A moment hierarchy for spins 1/2 on a polyhedron of 12 triangles, 3 quadrilaterals and 4 hexagons

All 19 sites have spin s = 1/2. H = Σ J Sᵢ·Sⱼ over 36 bonds:
J = 1 on the path 1–2–…–19, 1–3, 1–8, 2–17, 3–8, 3–17, 4–16, 5–7, 5–8, 5–13, 6–13, 8–10, 9–18, 11–13, 12–19, 13–16, 14–16, 15–17, 17–19
It has 524,288 states and 6 site symmetries. Enclose its ground-state energy E₀.

Bounds are rounded outwards (lower ones down, upper ones up). Gaps and percentages come from the printed bounds.

Luttinger–Tisza. As a matrix, J + diag(μ) ⪰ 0 for μ = 1.74 on {1,2,6,7,14,15}, 2.51 on {3,5,16}, 2.87 on {4}, 3.46 on {8,13,17} and 2.01 on {9,10,11,12,18,19}. Then H + ½Σ μSᵢ² is a sum of squares, and E₀ ≥ −½Σ μ s(s+1) = −½(6×1.74×0.75 + 3×2.51×0.75 + 2.87×0.75 + 3×3.46×0.75 + 6×2.01×0.75) ≥ −16.2300. With s² instead, unentangled states have ⟨H⟩ ≥ −5.4100.

Or split H into solvable pieces and their symmetry images, and add up the minima. S(A) sums the spins on the sites A:
  (1/3) S₃·S(4,8,17) ≥ −(1/3)×(1/2)×(3/2 + 1) = −5/12; likewise S₅·S(4,8,13) and S₁₆·S(4,13,17)
  (2/3) S₄·S(3,5,16) ≥ −(2/3)×(1/2)×(3/2 + 1) = −5/6
  (1/3) S₁·S(2,8) ≥ −(1/3)×(1/2)×(1 + 1) = −1/3; likewise S₂·S(1,17), S₆·S(7,13), S₇·S(6,8), S₁₄·S(13,15) and S₁₅·S(14,17)
  (1/6) S(1,2,3)² ≥ (1/6)×(1/2)×(3/2) = 1/8; likewise S(5,6,7)² and S(14,15,16)²
  (1/3) S(1,3,8)² ≥ (1/3)×(1/2)×(3/2) = 1/4; likewise S(2,3,17)², S(5,6,13)², S(5,7,8)², S(13,14,16)² and S(15,16,17)²
  (1/2) S(8,9,10)² ≥ (1/2)×(1/2)×(3/2) = 3/8; likewise S(11,12,13)² and S(17,18,19)²
  S₉·S₁₈ ≥ −(1/2)×(1/2 + 1) = −3/4; likewise S₁₀·S₁₁ and S₁₂·S₁₉
Pairs in several pieces get their full J: 3×1/3 = 1 on 1–2; 2/3 + 1/3 = 1 on 1–3, 1–8, 3–4, 3–8 (and pairs equivalent by symmetry). Subtract the squares' s(s+1) terms, 12×(3/4) = 9. So E₀ ≥ −3×5/12 − 5/6 − 6×1/3 + 3×1/8 + 6×1/4 + 3×3/8 − 3×3/4 − 9 = −37/3. Luttinger–Tisza's optimum would make (2/3) S₄·S(3,5,16) ≈ −1.43, below its minimum.

Singlets on 1–8, 2–17, 4–16, 5–13, 6–7, 9–18, 10–11, 12–19, 14–15 give E₀ ≤ −9×0.75 = −6.75.

Matrix-product states of spin 1/2 keeping 10, 30, 100 and 251 multiplets (3 s) certify E₀ ≤ −9.1539, −9.3593, −9.3896 and −9.3897. From below, minimize ⟨H⟩ over moments that obey ⟨O†O⟩ ≥ 0 for O in a growing span of operators, and two commutator conditions that any ground state meets. Quadratics are Sᵢ·Sⱼ, Sᵢ×Sⱼ and the symmetric traceless tensors SᵢᵃSⱼᵇ. Gaps are relative to the best trial energy, −9.3897:
  the identity and the 19 spins, which is Luttinger–Tisza with the best μ (34 moments, <0.1 s): E₀ ≥ −16.1768, gap 72%
  + quadratics on the 36 bonds (309 moments, 0.1 s): E₀ ≥ −10.2154, gap 8.8%
  + ⟨[H, Sᵢ·Sⱼ×Sₖ]⟩ = 0 on connected sites, where it needs no new moments (309 moments, 0.1 s): E₀ ≥ −10.2084, gap 8.7%
  + ⟨[O†, [H, O]]⟩ ≥ 0 on bonds (327 moments, 0.3 s): E₀ ≥ −10.0663, gap 7.2%
So −0.52981 ≤ E₀/19 ≤ −0.49419. Entanglement gains at least −5.41 + 9.3897 = 3.9797, and the enclosure's width, 0.6766, is 17% of that.

The quadratics gain 5.9614 in reaching −10.2154. That bound falls to −10.2309 (under 1% of the gain lost) without Sᵢ·Sⱼ, falls to −11.0082 (13% of the gain lost) without Sᵢ×Sⱼ and falls to −10.2301 (under 1% of the gain lost) without the tensors.

Uncertified mean ⟨Sᵢ·Sⱼ⟩ in the last relaxation (trial state in brackets), for 51 of the 171 pairs:
  distance 1: −0.595 (−0.604) on 3 pairs like 1–2, −0.064 (−0.059) on 6 pairs like 1–3, −0.243 (−0.188) on 6 pairs like 1–8, −0.407 (−0.376) on 3 pairs like 3–4, −0.292 (−0.308) on 6 pairs like 3–8, −0.171 (−0.087) on 6 pairs like 8–9, −0.267 (−0.308) on 3 pairs like 9–10
  distance 2: 0.030 (0.025) on 6 pairs like 1–4
  distance 3: −0.082 (−0.048) on 6 pairs like 1–6
  distance 4: 0.025 (0.021) on 6 pairs like 1–12
The pieces' gap of 31% arises as the trial state's unrounded correlations give (1/3) S₃·S(4,8,17) ≈ −0.33 against −5/12, (2/3) S₄·S(3,5,16) ≈ −0.75 against −5/6, (1/3) S₁·S(2,8) ≈ −0.26 against −1/3, (1/6) S(1,2,3)² ≈ 0.13 against 0.125, (1/3) S(1,3,8)² ≈ 0.38 against 0.25, 0.5 S(8,9,10)² ≈ 0.64 against 0.375 and S₉·S₁₈ ≈ −0.56 against −0.75.

With ⟨H⟩ at most the trial energy, quadratics and commutators certify that in any ground state ⟨Sᵢ·Sⱼ⟩, averaged over the 6 pairs like 1–3, is in [−0.294, 0.072], which leaves its sign open. Likewise S(S+1) ≤ 11.6, so the total spin is at most 5/2.